Bounds on ground-state correlations in the t–J model on the honeycomb lattice at n = 1/4

Spin-½ electrons move on an infinite two-dimensional lattice with sites A and B in each cell, and the operators c are projected so that no site is doubly occupied. Each cell's bonds, with the far end's cell offset in brackets, are A–B, B–A(1,0), B–A(0,1). Each site has three bonds.

  H = Σ_bonds [−t T_ij + J(S_i·S_j − (1/4) n_i n_j)],

with T_ij = Σ_σ (c†_iσ c_jσ + h.c.), n_i = n_i↑ + n_i↓ and S_i the spin at i. Here t = 1 and J = 0.2. There are n = 1/4 electrons per site, or 1/2 per cell, and e is the ground-state energy per site. What can be proved about ⟨S(A00)·S(B00)⟩ and ⟨T(A00,B00)⟩ and about other local means, in any ground state averaged over the translations and point symmetries of H? Sites are named by position, so B10 is site B of cell (1,0).

Bounds and proved ranges are rounded outwards (lower ends down, upper ends up), and a tiny safety margin can shift even round values. Percentages and ratios come from the printed numbers.

Averaging also over spin rotations changes none of the means bounded here. The state's expectation values (moments) have the given density, and obey four more kinds of constraint. Minimizing and maximizing a mean over all symmetric moments that do so is a semidefinite program, whose dual certifies the range.

Positivity: ⟨O†O⟩ ≥ 0 for every O on one bond, and for all linear combinations of the following. Operators are taken from windows: those of radius 0 to 6, counted in bonds, around the sites A00 B00 hold 2, 6, 14, 24, 38, 54 and 74 sites. The largest supplies c_i. That of radius 2 supplies S_i; n_i; c†_i c_j; c_i c_j; ñ_i c_j; S_i c_j; S_i S_j. Here a pair i, j is a bond; ñ_i = n_i − 2/3. Adjoints and all spin components are included. Positivity is also imposed for all O on the sites A01 B01 A10 B10 A11. These involve 649 moments and give e ≥ −0.6140.

Energy: a ground state lies below every trial state. Uncorrelated sites, filled at random, have energy −3/640. A Fermi sea with one fixed spin direction on each site (a net spin of 0.12 per site) gives e ≤ −0.5465. Separate strips holding 11/12 of the bonds, in matrix-product states of bond dimension 120, give e ≤ −0.5512. So the moments' energy is held below −0.5512.

Stationarity: ⟨[H, O]⟩ = 0 for every number-conserving O. A search among O of low degree gave four independent equations with no new moments, raising the bound to −0.6139.

Stability: the state is a ground state of H − μN for some chemical potential μ, so ⟨O†[H − μN, O]⟩ ≥ 0. This is imposed for linear combinations of one-site operators from the window of radius 2. Since μ is unknown, they have to conserve N. For Hermitian O it is the sum rule ⟨[O, [H, O]]⟩ ≥ 0:
  O = n(A00) gives 3⟨T(A00,B00)⟩ ≥ 0;
  O = Sᶻ(A00) gives 0.75⟨T(A00,B00)⟩ − 0.4⟨S(A00)·S(B00)⟩ ≥ 0.

The table has the proved ranges as constraints are added, and then as some are weakened again.
constraints | ⟨S(A00)·S(B00)⟩ | ⟨T(A00,B00)⟩ | seconds
single bonds and energy | −0.0553 to 0.0166 | 0.3527 to 0.5001 | <0.1
positivity and energy | −0.0317 to 0.0155 | 0.3585 to 0.4081 | 7
+ stationarity | −0.0317 to 0.0155 | 0.3585 to 0.4081 | 7
+ stability | −0.0317 to 0.0155 | 0.3585 to 0.4081 | 8
no energy ceiling | −0.0992 to 0.0586 | −0.0001 to 0.4081 | 6
no energy ceiling and no stability | −0.0992 to 0.0626 | −0.4081 to 0.4081 | 7
For ⟨S(A00)·S(B00)⟩, stationarity leaves the range as it is. With no ceiling it is 3.3 times as wide. For ⟨T(A00,B00)⟩, stationarity leaves the range as it is. With no ceiling it is 8.2 times as wide, and there stability cuts 50% of the range.

With all constraints, the proved ranges are these, beside uncertified values.
mean | bonds apart | proved range | best trial state | mean field
⟨T(A00,B00)⟩ | 1 | 0.3585 to 0.4081 | 0.3642 | 0.3644
⟨T(A00,A01)⟩ | 2 | 0.156 to 0.306 | 0.213 | 0.165
⟨S(A00)·S(B00)⟩ | 1 | −0.0317 to 0.0155 | −0.0094 | 0.0073
⟨S(A00)·S(A01)⟩ | 2 | −0.050 to 0.026 | −0.012 | 0.014
⟨n(A00) n(B00)⟩ | 1 | 0.000 to 0.066 | 0.029 | 0.029
⟨n(A00) n(A01)⟩ | 2 | 0.019 to 0.111 | 0.054 | 0.056

The sign of the spin correlation is left open for ⟨S(A00)·S(B00)⟩ and ⟨S(A00)·S(A01)⟩. The ranges exclude none of the mean-field values. The energy itself is known to 11% of the 0.5465 gained over the uncorrelated sites: −0.6139 ≤ e ≤ −0.5512.